Bose–Hubbard model on the rectangular lattice at fixed chemical potential: moment bootstrap

Each site of the infinite rectangular lattice holds any number of bosons, n = b†b. A site has 2 horizontal bonds and 2 vertical bonds.
H = −Σ_horizontal (b_i†b_j + h.c.) − ¼ Σ_vertical (b_i†b_j + h.c.) + 2 Σ n_i(n_i − 1) − Σ n_i.
Bound e, the lowest energy per site over all particle numbers.

Bounds and proved ranges are rounded outwards (lower ends down, upper ends up). Gaps come from the rounded bounds.

For a first lower bound, dropping (b_i − b_j)†(b_i − b_j) ≥ 0 from every bond leaves 2n(n − 1) − (7/2)n on each site. For n = 0, 1, 2, … this convex function starts 0, −7/2, −3, 3/2, so e ≥ −7/2.

Trial states give the upper bounds −2.214 from a mean-field product with ⟨n⟩ = 1.16 and |⟨b⟩| = 0.99; −2.274 from a product of clusters of 4 sites.

The bootstrap works with the moments of a large periodic lattice's ground state, which stays a ground state when averaged over the space group, complex conjugation and the global phase. Let 1 be a neighbour of site 0 across a horizontal bond and 2 be a neighbour across a vertical bond, and average over the choices. Then
e = −⟨n⟩ + 2⟨b†²b²⟩ − 2⟨b₀†b₁⟩ − ½⟨b₀†b₂⟩.
Minimizing this under constraints that the ground state obeys gives a lower bound. For any operators O, the matrix ⟨O†O′⟩ is positive (positivity), and ⟨[H, O]⟩ = 0 (stationarity). As no O can lower the energy, the matrix G(O, O′) = ½⟨O†[H, O′] + O′†[H, O]⟩ is positive too (stability). For example,
G(b, b) = ⟨n⟩ − 4⟨b†²b²⟩ + 2⟨b₀†b₁⟩ + ½⟨b₀†b₂⟩
G(b†, b†) = −1 + 7⟨n⟩ + 4⟨b†²b²⟩ − 2⟨b₀†b₁⟩ − ½⟨b₀†b₂⟩
G(n, n) = 2⟨b₀†b₁⟩ + ½⟨b₀†b₂⟩
G(b², b²) = −2⟨b†²b²⟩ − 8⟨b†³b³⟩ + 4⟨b₀†²b₀b₁⟩ + ⟨b₀†²b₀b₂⟩
G(b†b², b†b²) = −3⟨b†²b²⟩ − 11⟨b†³b³⟩ − 4⟨b†⁴b⁴⟩ + 4⟨b₀†²b₀b₁⟩ + ⟨b₀†²b₀b₂⟩ + 2⟨b₀†³b₀²b₁⟩ + ½⟨b₀†³b₀²b₂⟩
G(b†², b†²) = 4 + 56⟨n⟩ + 50⟨b†²b²⟩ + 8⟨b†³b³⟩ − 8⟨b₀†b₁⟩ − 2⟨b₀†b₂⟩ − 4⟨b₀†²b₀b₁⟩ − ⟨b₀†²b₀b₂⟩
G(b, b†b²) = −3⟨b†²b²⟩ − 4⟨b†³b³⟩ + 2⟨b₀†²b₀b₁⟩ + ½⟨b₀†²b₀b₂⟩

The first rung is positivity for the operators 1, b₀², b₀³, and b, b† and n on site 0 and its 4 neighbours. Later rungs add stationarity and stability, which grow with the moments in use, and these groups of operators with their adjoints (not counting any that the first rung has):
hops (8 operators): b_i†b_j, n_j on bonds at site 0
far (40 operators): b within three steps
two-step (28 operators): b_i†b_k for two-step paths that contain site 0
cubics (42 operators): b_i, n_i b_i, n_i b_j, b_i†b_j² on the hops' bonds
pairs (17 operators): b_i², b_i b_j there
quartics (25 operators): b_i†²b_i², b_i†²b_i b_j, n_i n_j there
integers: ⟨O†(n₀ − m)(n₀ − m − 1)O′⟩ is positive, for m = 0…3 and O of degree 2 or less
Each dual certificate is checked in interval arithmetic. Its residual is controlled by a priori bounds ⟨b†ᵏbᵏ⟩ ≤ 1.9, 1.7, 1.6, 1.7, … for k = 1, 2, …, which follow from G(bᵏ, bᵏ) ≥ 0.

Each row keeps the earlier constraints. Where there was a choice, the first column shows the gap that each candidate would leave, and the best was taken. Gaps to −2.274 are relative to the size of the best trial state's hopping energy, which is 2.48.
gap if added | added | moments | largest matrix | e ≥ | gap | seconds (other candidates excluded)
– | first rung | 13 | 6 | −3.782 | 61% | 0.02
– | stationarity and stability | 22 | 6 | −3.782 | 61% | 0.03
hops 14%, far 61%, two-step 33%, cubics 17%, pairs 61%, quartics 45%, integers 49% | hops | 98 | 14 | −2.623 | 14% | 0.06
far 14%, two-step 11%, cubics 9.2%, pairs 11%, quartics 8.3%, integers 14% | quartics | 229 | 39 | −2.479 | 8.3% | 0.1
far 8.3%, two-step 5.8%, cubics 7.6%, pairs 8.3%, integers 8.0% | two-step | 480 | 67 | −2.419 | 5.8% | 0.5
far 5.6%, cubics 5.2%, pairs 5.6%, integers 5.8% | cubics | 720 | 67 | −2.404 | 5.2% | 1
far 4.0%, pairs 5.2%, integers 5.2% | far | 1118 | 67 | −2.372 | 4.0% | 3
pairs 4.0%, integers 4.0% | pairs | 1118 | 67 | −2.372 | 4.0% | 3
– | integers | 1138 | 67 | −2.372 | 4.0% | 4
The last rung has 130 stationarity equations. Its gap is 9.2%* without quartics, 8.1% without stability, 5.4% without cubics, 5.3% without hops, 5.2% without far, 5.2% without two-step, 4.1% without stationarity and still 4.0% without integers or without pairs. An asterisk means that the solver stalled short of the optimum, and the entry is the best that was certified with those constraints or some of them.

Some optimal moments of the first and last rungs follow. They are uncertified, and quantities at an optimum use their unrounded values. Extremizing a moment on the last rung, with the energy held below the best trial state's, proves a range for it. A dash marks a first-rung moment that isn't in e, or a range that wasn't calculated.
moment | first rung | last rung | proved range
⟨n⟩ | 1.37 | 1.18 | 1.06 to 1.28
⟨b†²b²⟩ | 0.52 | 0.67 | 0.47 to 0.83
⟨b₀†b₁⟩ | 1.37 | 1.03 | 0.88 to 1.12
⟨b₀†b₂⟩ | 1.375 | 0.948 | –
⟨n₀n₁⟩ | – | 1.276 | –
⟨b†³b³⟩ | – | 0.165 | –
At the last optimum, G(b, b†b²)² ≤ G(b, b) G(b†b², b†b²) reads 0.562² ≤ 1.04 × 1.06. The density is strictly between 1 and 2, which excludes a Mott insulator of integer filling. In all, −2.372 ≤ e ≤ −2.274. Fitted to the last rung's moments, the operator A ≈ b₀ + 0.77n₀b₀ − 0.59 Σ_horizontal b_j − 0.15 Σ_vertical b_j + 0.054n₀ Σ_horizontal b_j + 0.014n₀ Σ_vertical b_j − 0.14 Σ_horizontal n_j b_j − 0.048 Σ_vertical n_j b_j has ⟨A†A⟩ = 0.0029 before rounding, against 1.2 for its first term alone, so its square is a nearly tight constraint.

With stationarity, stability, hops, quartics and two-step added, at other chemical potentials:
coefficient of Σ n | e ≥ | trial state's e | ⟨n⟩
1 | −0.587 | −0.487 | 0.39 to 0.79
0 | −1.38 | −1.24 | 0.64 to 1.07
−2 | −3.74 | −3.57 | 1.16 to 1.60
−3 | −5.32 | −5.13 | 1.43 to 1.86